From density inequalities to an energy bound: Os¹³⁺

The osmium ion Os¹³⁺ has 63 electrons and a fixed nucleus, with H = Σᵢ(−½∇ᵢ² − 76/rᵢ) + W (continuum, nonrelativistic, atomic units), where W sums 1/rᵢⱼ over 1953 pairs. A state with density ρ has kinetic energy T ≥ K∫ρ^(5/3) with K = 2.235 (Lieb–Thirring, with Frank, Hundertmark, Jex and Nam's constant), and ⟨W⟩ ≥ D(ρ) − C∫ρ^(4/3) with C = 1.68 (Lieb–Oxford), where D is the Hartree energy. Use them to bound Os¹³⁺'s lowest energy E.

Bounds are rounded outwards (lower ones down, upper ones up). Gaps and percentages come from the printed numbers.

The Hartree–Fock determinant [Kr] 4d¹⁰ 4f¹⁴ 5s² 5p ²P° gives E ≤ −16237. It has T = 16238 against K∫ρ^(5/3) = 12039, and a repulsion 309 below its Hartree energy against the allowance C∫ρ^(4/3) = 675 (ρ spherically averaged). So Lieb–Thirring gives away 4199, or 26% of T, and Lieb–Oxford 366.

Without W, Lieb–Thirring gives E ≥ −1.471 × 76² × 63^(1/3) ≥ −33809, where the exact shells give −76²(2/2 + 8/8 + 18/18 + 32/32 + 3/50) ≥ −23451. To keep W, use D(ρ) ≥ ∫Vρ − D(σ), which drops D(ρ − σ) ≥ 0. Here σ is a sum of Gaussians of charges q and radii a, with the potential V = Σq erf(r/a)/r. Then E ≥ 63μ − D(σ) + ∫min[Kρ^(5/3) − Cρ^(4/3) − (76/r − V + μ)ρ], minimized over ρ at each point. With (q, a) = (1.3, 0.0084), (7.2, 0.04), (22, 0.13), (32.3, 0.38) and μ = −13, E ≥ −24995. That is still 1544 below the bare shells.

Instead, apply Lieb–Thirring only to a share ε of T, just to tame the concave term, and keep the rest exact. As f(ρ) = εKρ^(5/3) − Cρ^(4/3) ≥ −C²ρ/(4εK), that costs about εT + 63C²/(4εK) = 16238ε + 19.9/ε, which suggests ε ≈ 0.035. The full bound is best at ε = 0.034, which leaves 63 electrons in h = −0.483∇² − 76/r + V − C²/(0.136K), a shift of about 9.29. Then (q, a) = (1.2, 0.011), (5.4, 0.045), (16.4, 0.13), (33.3, 0.39), (6.7, 0.78) gives D(σ) ≤ 5988.61 (the unrounded sum of self-energies near 52.2, 259, 825, 1134, 23.0 and cross terms near 158, 170, 116, 11.6, 726, 517, 52.3, 1499, 157, 289) and, per electron, the lower bounds 1s² −2556.00, 2s² −434.01, 2p⁶ −416.38, 3s² −112.57, 3p⁶ −104.50, 3d¹⁰ −89.54, 4s² −36.36, 4p⁶ −33.02, 4d¹⁰ −26.95, 5s² −19.42, 4f¹⁴ −19.01, 5p −18.29, so E ≥ −11089.45 − 5988.61 ≥ −17079.

A better line under f is a tangent to its convex envelope g, taken at the local value of σ: f(ρ) ≥ g(σ) + g′(σ)(ρ − σ). For ε = 0.049, g = f above ρ = (C/(2εK))³ = 451, where the determinant has about 16 electrons. Now h = −0.4755∇² − 76/r + V + g′(σ), with (q, a) = (0.18, 0.0059), (1.3, 0.014), (5.4, 0.048), (15.9, 0.13), (32.9, 0.38), (7.3, 0.75). The tables give its terms at a few radii (adding V's parts as rounded), and then its filled levels beside the unscreened ones.

r | σ | V | g′(σ)
0.01 | 69800 | 18 + 89 + 125 + 138 + 98 + 11 = 479 | 217
0.03 | 8140 | 6 + 43 + 112 + 136 + 97 + 11 = 405 | 28.8
0.1 | 937 | 2 + 13 + 54 + 115 + 95 + 11 = 290 | −4.44
0.3 | 66.7 | 0.6 + 4.3 + 18.0 + 52.9 + 80.7 + 10.4 = 166.9 | −6.44
1 | 0.631 | 0.2 + 1.3 + 5.4 + 15.9 + 32.9 + 6.9 = 62.6 | −6.44
3 | under 0.001 | 0.06 + 0.43 + 1.80 + 5.30 + 10.97 + 2.43 = 20.99 | −6.44

subshell | electrons | −76²/(1.902n²) | determinant's orbital energy | level ≥
1s | 2 | −3037 | −2507 | −2453.27
2s | 2 | −759 | −427 | −421.73
2p | 6 | −759 | −410 | −406.61
3s | 2 | −337 | −108 | −108.47
3p | 6 | −337 | −99.4 | −101.24
3d | 10 | −337 | −84.4 | −87.64
4s | 2 | −190 | −30.2 | −33.29
4p | 6 | −190 | −26.7 | −30.15
4d | 10 | −190 | −20.3 | −24.32
5s | 2 | −121 | −10.9 | −16.60
4f | 14 | −190 | −11.8 | −16.42
5p | 1 | −121 | −9.86 | −15.52

With D(σ) ≤ 6041.46 (the unrounded sum of self-energies near 2.19, 48.2, 242, 776, 1136, 28.3 and cross terms near 17.4, 22.7, 24.8, 17.6, 1.98, 158, 178, 127, 14.3, 699, 523, 59.2, 1470, 172, 322) and ∫[σg′(σ) − g(σ)] ≤ 222.45, E ≥ −10659.72 − 6041.46 − 222.45 ≥ −16924. Other shares, with σ refitted, give:

ε | constant shift: E ≥ | tangent: E ≥ | gain
0.01 | −18082 | −18081 | 1
0.02 | −17252 | −17223 | 29
0.1 | −17902 | −17070 | 832
0.2 | −20015 | −17531 | 2484

Evaluating each step in the determinant splits the gap (uncertified):

step | constant, ε = 0.034 | tangent, ε = 0.049
Lieb–Oxford | 366 | 366
Lieb–Thirring on εT | 143 | 206
replacing f by a line | 319 | 105
D(ρ − σ) | 1 | 1
the rest (orbital relaxation, mesh and rounding) | 13 | 9

The pointwise, constant and tangent bounds miss the determinant by 54%, 5.2% and 4.2% of its energy. In the last, Lieb–Oxford causes 53% of the gap. The bound −16924 closes 90% of the bare shells' gap. Onsager's smearing, which needs no share of T, gives the best bound, E ≥ −16535. The pointwise, constant and tangent bounds took 0.6, 2 and 8 seconds, but the constant one started from the σ of Onsager's bound, which took 7.